6 to 30 fermions held together by a linear potential in two dimensions

N identical fermions move in the two-dimensional continuum at zero total momentum, with H = Σpᵢ²/2m + Σv(rᵢⱼ) over all pairs and v(r) = r. Units are ħ = m = 1. They have two spin states. Bound the bottom E of the spectrum when these hold 3 + 3, 5 + 5 or 15 + 15 particles.

Bounds are rounded outwards (lower ones down, upper ones up), with each boson energy in the summary rounded up. Gaps come from the printed numbers.

Pairs. At zero total momentum H is the sum over pairs of ap² + v with a = 2/N (Hall–Post), so an even pair is above that operator's lowest even level, and an odd pair above its lowest odd one. Even pairs outnumber odd ones by at most Σ(column − row) over the Young diagram whose columns are the spin populations.
Stars. H is also half the sum, over each choice of a central particle, of the others moving independently around it in ap² + v with a = 1/(N − 1) (Lévy-Leblond). They must fill its levels by Pauli's rule. Let Fₙ be the sum of the lowest n states; labels such as 1p count the levels within a partial wave. A spin state with n particles then contributes [(N − n)Fₙ + nFₙ₋₁]/2.
Upper bounds come from determinants of oscillator orbitals, the lowest being exp(−r²/2s), filled in the order x, y, xx, xy, …. With Q quanta, their internal kinetic energy is (Q + (N − 1))/2s, and their potential energy is a sum of Talmi integrals Iₖ, the means of v in the densities r²ᵏ exp(−r²/2s). As v is concave in r², any tangent α + λr² lies above it, and that solvable problem bounds E from the same side (envelope theory).

N = 3 + 3. At a = 1/3 the even and odd levels are at least 1.204 and 1.991. The diagram gives −3, so at least 9 of the 15 pairs are odd, and E ≥ 6 × 1.204 + 9 × 1.991 ≥ 25.14. At a = 1/5 the lowest states are at or above 1.015 (1s) and 1.679 (1p ×2), so E ≥ 3 F₃ + 3 F₂ = 3 × 4.373 + 3 × 2.694 ≥ 21.20. The determinant has Q = 4 and ⟨H⟩ = 4.5/s + 5I₀ + 8I₁ + 2I₂. At s = 0.493, I₀, I₁, … ≈ 0.8800, 1.320, 1.650, so ⟨H⟩ ≈ 9.13 + 18.26 and E ≤ 27.39. The tangent at r = 1.29 has α ≈ 0.6450 and λ ≈ 0.3876, so E ≤ 15α + 9√(12λ) ≤ 29.09.

N = 5 + 5. At a = 1/5 the even and odd levels are at least 1.015 and 1.679. The diagram gives −15, so at least 30 of the 45 pairs are odd, and E ≥ 15 × 1.015 + 30 × 1.679 ≥ 65.59. At a = 1/9 the lowest states are at or above 0.835 (1s), 1.380 (1p ×2), 1.764 (2s) and 1.835 (1d ×2), so E ≥ 5 F₅ + 5 F₄ = 5 × 7.194 + 5 × 5.359 ≥ 62.76. The determinant has Q = 12 and ⟨H⟩ = 10.5/s + (681/64)I₀ + (399/16)I₁ − (117/32)I₂ + (159/16)I₃ + (201/64)I₄. At s = 0.383, I₀, I₁, … ≈ 0.77564, 1.1635, 1.4543, 1.6967, 1.9088, so ⟨H⟩ ≈ 27.42 + 54.81 and E ≤ 82.23. The tangent at r = 1.3 has α ≈ 0.6500 and λ ≈ 0.3846, so E ≤ 45α + 21√(20λ) ≤ 87.50.

N = 15 + 15. At a = 1/15 the even and odd levels are at least 0.704 and 1.164. The diagram gives −195, so at least 315 of the 435 pairs are odd, and E ≥ 120 × 0.704 + 315 × 1.164 ≥ 451.1. At a = 1/29 the lowest states are at or above 0.565 (1s), 0.934 (1p ×2), 1.194 (2s), 1.242 (1d ×2), 1.462 (2p ×2), 1.516 (1f ×2), 1.682 (3s), 1.713 (2d ×2) and 1.767 (1g ×2), so E ≥ 15 F₁₅ + 15 F₁₄ = 15 × 20.709 + 15 × 18.942 ≥ 594.7. The determinant has Q = 80 and ⟨H⟩ ≈ 54.5/s + 1082.5 √s. At s = 0.216, ⟨H⟩ ≈ 252.3 + 503.1 and E ≤ 755.4. The tangent at r = 1.23 has α ≈ 0.6150 and λ ≈ 0.4065, so E ≤ 435α + 109√(60λ) ≤ 805.9.

Summary. The first bound puts every pair in the even level. The gap is between the best lower bound and the upper one, relative to the trial state's kinetic energy.
N | no Pauli rule | parity | stars | upper bound | gap
3 + 3 | 18.06 | 25.14 | 21.20 | 27.39 | 25% (parity)
5 + 5 | 45.67 | 65.59 | 62.76 | 82.23 | 61% (parity)
15 + 15 | 306.2 | 451.1 | 594.7 | 755.4 | 64% (stars)
Subtracting the energy of a Gaussian state of as many bosons proves that antisymmetry costs at least 25.14 − 18.14 = 7.00 for N = 6, 65.59 − 45.89 = 19.70 for N = 10 and 594.7 − 307.6 = 287.1 for N = 30.